Three lower bounds compared for a particle on the 3-sphere

(a) A particle on the unit 3-sphere has H = −∇² + V with V = −6 cos²θ + 2 cos⁴θ (ħ²/2m = 1), where θ is the angle from a pole. E₀ is its lowest energy. Bound E₀ by a solvable potential, by a factorization and by Temple's inequality.
(b) As in (a), with V = −6 cos²θ + 6 cos⁴θ.

Bounds are rounded outwards (lower ones down, upper ones up), and energy variances are rounded up. Gaps, percentages and ratios of misses come from the rounded numbers as printed.

(a) The ground state has no node, so work among functions of θ alone. Here ∇²ψ = ψ″ + 2ψ′ cot θ, with weight sin²θ. With c = cos θ ∈ [−1, 1], V = 2c⁴ − 6c².

Without V, level n is n(n + 2). Since
  V + 4 = 2c⁴ − 6c² + 4 = (1 − c²)(4 − 2c²) ≥ 0
min–max gives E₀ ≥ −4.

For real W(θ), integrating ‖ψ′ + Wψ‖² by parts gives H = A†A + U, with A = d/dθ + W and U = V + div W − W², where div W = W′ + 2W cot θ. As A†A ≥ 0, E₀ ≥ inf U, and a number lies under U if the difference can be written with no negative term. With W = (bc³ + ac) sin θ, U = b²c⁸ + (2ab − b²)c⁶ + (a² − 2ab + 6b + 2)c⁴ + (−a² + 4a − 3b − 6)c² − a, and inf U is largest near a = 1.38 and b = −0.540. For W = (27c/20 − c³/2) sin θ,
  div W = −3c⁴ + 69c²/10 − 27/20 and W² = −c⁸/4 + 8c⁶/5 − 1269c⁴/400 + 729c²/400
  U = c⁸/4 − 8c⁶/5 + 869c⁴/400 − 369c²/400 − 27/20
  U + 59/40 = (c² − 3/10)²[(1 − c²)(6/5 − c²/4) + 8/325] + (18/325)(c² − 31/60)² ≥ 0
so E₀ ≥ −59/40 = −1.475.

Let E₁ be the next level in this sector. Without V, level n is n(n + 2). Since
  V + 4 = 2c⁴ − 6c² + 4 = (1 − c²)(4 − 2c²) ≥ 0
min–max gives E₁ ≥ 3 − 4 = −1. If E₁ ≥ ρ, then (H − E₀)(H − ρ) ≥ 0, so a state of mean energy η < ρ and variance σ² gives Temple's bounds η − σ²/(ρ − η) ≤ E₀ ≤ η.

For ψ = 1 + 3c²/4, (H + 1)ψ = 3c⁶/2 − 5c⁴/2 + 3c²/4 − 1/2. Averaging over the normalized measure, ⟨cⁿ⁺²⟩/⟨cⁿ⟩ = (n + 1)/(n + 4) and odd moments vanish, so ⟨c²⟩ = 1/4, ⟨c⁴⟩ = 1/8, ⟨c⁶⟩ = 5/64, ⟨c⁸⟩ = 7/128, ⟨c¹⁰⟩ = 21/512 and ⟨c¹²⟩ = 33/1024. Then
  ‖ψ‖² = ⟨9c⁴/16 + 3c²/2 + 1⟩ = 9/128 + 3/8 + 1 = 185/128
  (ψ, (H + 1)ψ) = ⟨9c⁸/8 − 3c⁶/8 − 31c⁴/16 + 3c²/8 − 1/2⟩ = 63/1024 − 15/512 − 31/128 + 3/32 − 1/2 = −631/1024
  ‖(H + 1)ψ‖² = ⟨9c¹²/4 − 15c¹⁰/2 + 17c⁸/2 − 21c⁶/4 + 49c⁴/16 − 3c²/4 + 1/4⟩ = 297/4096 − 315/1024 + 119/256 − 105/256 + 49/128 − 3/16 + 1/4 = 1085/4096
so η = −1 + (−631/1024)/(185/128) = −2111/1480 and σ² = (1085/4096)/(185/128) − (631/1480)² < 0.00151. Thus E₀ ≥ −2111/1480 − 0.00151/(−1 + 2111/1480) > −1.42990.

So −1.42990 ≤ E₀ ≤ −1.42635, a gap of 0.14% of the zero-point energy (2.57). Numerically (uncertified) E₀ ≈ −1.426410. On the same scale the lower bounds −4.00000, −1.47500 and −1.42990 miss it by 100%, 1.9% and 0.14%, and the upper by 0.0023%. Here Temple's inequality comes 0.04859/0.00349 ≈ 14 times closer than the factorization.

(b) With c = cos θ ∈ [−1, 1], V = 6c⁴ − 6c².

Without V, level n is n(n + 2). Since
  V + 3/2 = 6c⁴ − 6c² + 3/2 = 6(c² − 1/2)² ≥ 0
min–max gives E₀ ≥ −3/2.

With W = (bc³ + ac) sin θ, U = b²c⁸ + (2ab − b²)c⁶ + (a² − 2ab + 6b + 6)c⁴ + (−a² + 4a − 3b − 6)c² − a, and inf U is largest near a = 0.750 and b = −1.01. For W = (19c/25 − 51c³/50) sin θ,
  div W = −153c⁴/25 + 61c²/10 − 19/25 and W² = −2601c⁸/2500 + 6477c⁶/2500 − 266c⁴/125 + 361c²/625
  U = 2601c⁸/2500 − 6477c⁶/2500 + 251c⁴/125 − 597c²/1250 − 19/25
  U + 1591/2000 = (c² − 1/6)²[(2601/2500)(c² − 55/51)² + 547/62500] + (3087/250000)(c² − 23/63)² ≥ 0
so E₀ ≥ −1591/2000 = −0.7955.

Without V, level n is n(n + 2). Since
  V + 3/2 = 6c⁴ − 6c² + 3/2 = 6(c² − 1/2)² ≥ 0
min–max gives E₁ ≥ 3 − 3/2 = 3/2.

For ψ = 1 + 2c²/5 − 4c⁴/15, (H + 1)ψ = −8c⁸/5 + 4c⁶ − 46c⁴/15 + 4c²/5 + 1/5. Averaging over the normalized measure, ⟨cⁿ⁺²⟩/⟨cⁿ⟩ = (n + 1)/(n + 4) and odd moments vanish, so ⟨c²⟩ = 1/4, ⟨c⁴⟩ = 1/8, ⟨c⁶⟩ = 5/64, ⟨c⁸⟩ = 7/128, ⟨c¹⁰⟩ = 21/512, ⟨c¹²⟩ = 33/1024, ⟨c¹⁴⟩ = 429/16384 and ⟨c¹⁶⟩ = 715/32768. Then
  ‖ψ‖² = ⟨16c⁸/225 − 16c⁶/75 − 28c⁴/75 + 4c²/5 + 1⟩ = 7/1800 − 1/60 − 7/150 + 1/5 + 1 = 2053/1800
  (ψ, (H + 1)ψ) = ⟨32c¹²/75 − 128c¹⁰/75 + 184c⁸/225 + 64c⁶/25 − 14c⁴/5 + 22c²/25 + 1/5⟩ = 11/800 − 7/100 + 161/3600 + 1/5 − 7/20 + 11/50 + 1/5 = 1861/7200
  ‖(H + 1)ψ‖² = ⟨64c¹⁶/25 − 64c¹⁴/5 + 1936c¹²/75 − 2032c¹⁰/75 + 3412c⁸/225 − 248c⁶/75 − 44c⁴/75 + 8c²/25 + 1/25⟩ = 143/2560 − 429/1280 + 1331/1600 − 889/800 + 5971/7200 − 31/120 − 11/150 + 2/25 + 1/25 = 6793/115200
so η = −1 + (1861/7200)/(2053/1800) = −6351/8212 and σ² = (6793/115200)/(2053/1800) − (1861/8212)² < 0.000344. Thus E₀ ≥ −6351/8212 − 0.000344/(3/2 + 6351/8212) > −0.773532.

So −0.773532 ≤ E₀ ≤ −0.773380, a gap of 0.021% of the zero-point energy (0.727). Numerically (uncertified) E₀ ≈ −0.7733874. On the same scale the lower bounds −1.500000, −0.795500 and −0.773532 miss it by 100%, 3.0% and 0.020%, and the upper by 0.0010%. Here Temple's inequality comes 0.0221126/0.0001446 ≈ 153 times closer than the factorization.